Proving the ground-state spin of a triangular bipyramid as a site energy varies

The five sites have one orbital each, and the nine bonds are 1–2–3–4, 1–3, 1–4, 1–5, 2–4, 2–5 and 3–5. The Hamiltonian is H = −t Σ hᵢⱼ + U Σ nᵢ↑nᵢ↓ + V Σ (nᵢ − 1)(nⱼ − 1), where hᵢⱼ = Σσ (c†ᵢσ cⱼσ + h.c.) hops along a bond. Here t = −1, U = 4 and V = 2 on the bonds, so energies are in units of |t|.

Let H(λ) be this Hamiltonian with the energy of sites 1 and 2 lowered by λ. E(S) is the finite model's lowest energy with three electrons and total spin S. Which spin is lowest at each point of 0 ≤ λ ≤ 1?

Lower bounds are rounded down, intervals where the spin is proved are rounded inwards, and those that contain a crossing outwards. Percentages come from the printed intervals.

Values on a grid prove nothing in between, but each E is a minimum of functions linear in λ, and so is concave. It therefore lies above the chord through any two lower bounds, between their points, and below the straight line ⟨H(λ)⟩ of any one trial state, whose slope is that state's occupation of the shifted sites, with a minus sign. The lower bounds below come from verified Cholesky factorizations (the numbers of multiplets are 40 for S = 1/2 and 10 for S = 3/2; 0.04 s in all), and the lines from the lowest state at each point, rounded upwards.

λ | E(1/2) ≥ | line above E(1/2) | E(3/2) ≥ | line above E(3/2)
0 | −2.4271 | −2.427 − 1.6914λ | −2.4495 | −2.4494 − 1.6666λ
0.25 | −2.8674 | −2.4148 − 1.81λ | −2.8689 | −2.4468 − 1.6876λ
0.4 | −3.1427 | −2.3992 − 1.8584λ | −3.1229 | −2.4429 − 1.6997λ
1 | −4.3089 | −2.2745 − 2.0343λ | −4.1564 | −2.4122 − 1.744λ

The lines above E(1/2) from λ = 0.4 and 1 meet at λ ≈ 0.70893, at a height of −3.7167. The rival chord, under E(3/2), is at −3.6550 there and clears both ends too, so S = 1/2 on that whole interval. Between λ = 0.25 and 0.4, the chord under E(1/2) minus the line −2.4468 − 1.6876λ above E(3/2) goes from 0.0013 to −0.02086, which gives S = 3/2 from 0.25 up to 0.2587. Between λ = 0.4 and 0.25, the chord under E(3/2) minus the line −2.3992 − 1.8584λ above E(1/2) goes from 0.01966 to −0.0051, which gives S = 1/2 from 0.4 down to 0.281. The points were chosen one at a time, each near the middle of a long stretch that was still open. Using every interval's chords and the lines from its two ends, they decide this much:

point added | proved | share of the range left open
0 and 1 | S = 3/2 on (0, 0.1); S = 1/2 on (0.54, 1) | 44%
0.4 | S = 3/2 on (0, 0.18); S = 1/2 on (0.29, 1) | 11%
0.25 | S = 3/2 on (0, 0.2587); S = 1/2 on (0.2638, 1) | 0.51%

The quartet and the doublet cross somewhere in 0.2587 ≤ λ ≤ 0.2638. At λ = 0.25 their lines' slopes are −1.6876 and −1.81, so raising λ favours the doublet.